An electron in a layer with a Coulomb-like wall potential and an electric field: local-energy bounds

In effective atomic units, H = −½ d²/dz² − 0.5/z + ½z − 0.25/(3 − z) acts in the 1D continuum region 0 < z < 3, with ψ = 0 on both walls. The electric force is 0.5, towards the left wall. Bound E, the lowest level, from both sides.

Bounds are rounded outwards (lower ones down, upper ones up). Gaps come from the printed numbers.

Put z = 3x and write ψ = f(x). On 0 < x < 1,
  Hf = [−(2x − 2x²)f″ − (6 − 3x − 54x² + 54x³)f]/(36x − 36x²).
The boundary conditions are f(0) = 0 and f(1) = 0. If f > 0 inside, E lies between the extremes of the local energy e = Hf/f (Barta). For e to stay finite, f needs f″(0) = −3f′(0) and f″(1) = (3/2)f′(1).

Degree 4 allows:
  f = x(1 − x)(6 − 3x + x²) = 6x − 9x² + 4x³ − x⁴,
  f′ = 6 − 18x + 12x² − 4x³,
  f″ = −18 + 24x − 12x²,
  (36x − 36x²)·Hf = −12x² + 345x³ − 816x⁴ + 699x⁵ − 270x⁶ + 54x⁷,
  e = (−4 + 107x − 54x² + 18x³)/(72 − 36x + 12x²).
Expand both polynomials in x^j(1 − x)^(3 − j):
j | numerator | denominator | ratio
0 | −4 | 72 | −0.06
1 | 95 | 180 | 0.53
2 | 148 | 156 | 0.95
3 | 67 | 48 | 1.40
The denominators are positive, so f has no other zero and e is a weighted mean of the ratios. Rows 0 and 3 prove −0.06 ≤ E ≤ 1.40.

Degree 7 does better:
  f = x(1 − x)(12 − 6x − 21x² + 34x³ − 20x⁴ + 5x⁵) = 12x − 18x² − 15x³ + 55x⁴ − 54x⁵ + 25x⁶ − 5x⁷,
  f′ = 12 − 36x − 45x² + 220x³ − 270x⁴ + 150x⁵ − 35x⁶,
  f″ = −36 − 90x + 660x² − 1080x³ + 750x⁴ − 210x⁵,
  (36x − 36x²)·Hf = 252x² − 816x³ + 1485x⁴ − 3009x⁵ + 5388x⁶ − 6201x⁷ + 4251x⁸ − 1620x⁹ + 270x¹⁰,
  e = (84 − 104x + 203x² − 493x³ + 607x⁴ − 360x⁵ + 90x⁶)/(144 − 72x − 252x² + 408x³ − 240x⁴ + 60x⁵).
Expand both polynomials in x^j(1 − x)^(6 − j):
j | numerator | denominator | ratio
0 | 84 | 144 | 0.583
1 | 400 | 792 | 0.505
2 | 943 | 1548 | 0.609
3 | 959 | 1560 | 0.615
4 | 566 | 912 | 0.621
5 | 171 | 300 | 0.570
6 | 27 | 48 | 0.563
Rows 1 and 4 prove 0.505 ≤ E ≤ 0.621. Subdivision sharpens that to 0.555 ≤ E ≤ 0.601, with e least near x = 0.15.

The next level is Δ ≈ 1.60 higher. Polynomials fitted to flatten e about a numerical solution's energy, checked exactly, give:
degree | lower | upper | gap/Δ | seconds
6 | 0.50 | 0.65 | 0.094 | 0.008
8 | 0.5750 | 0.5833 | 0.0052 | 0.01
10 | 0.57917 | 0.57936 | 1.2e-4 | 0.01
12 | 0.5792587 | 0.5792655 | 4.3e-6 | 0.02
15 | 0.579262090 | 0.579262110 | 1.3e-8 | 0.03

At E ≈ 0.5793 the eigenfunction's series begins x − 1.5x² − 1.24x³ + 3.93x⁴ − 1.84x⁵, and f/12 begins x − 1.5x² − 1.25x³ + 4.58x⁴ − 4.5x⁵. The printed f of degree 7 has ⟨z⟩ ≈ 1.226, against 1.217 for the eigenfunction (both uncertified). Its bounds are 0.029 Δ apart, while its mean energy is only 7.5e-5 Δ above E (from unrounded values).

The lowest level of H + gz is concave in g, with slope ⟨z⟩. Local-energy bounds put it above 0.591414 at g = 0.01, above 0.567074 at g = −0.01 and below 0.579263 at g = 0. The two chords give 1.2151 ≤ ⟨z⟩ ≤ 1.2189.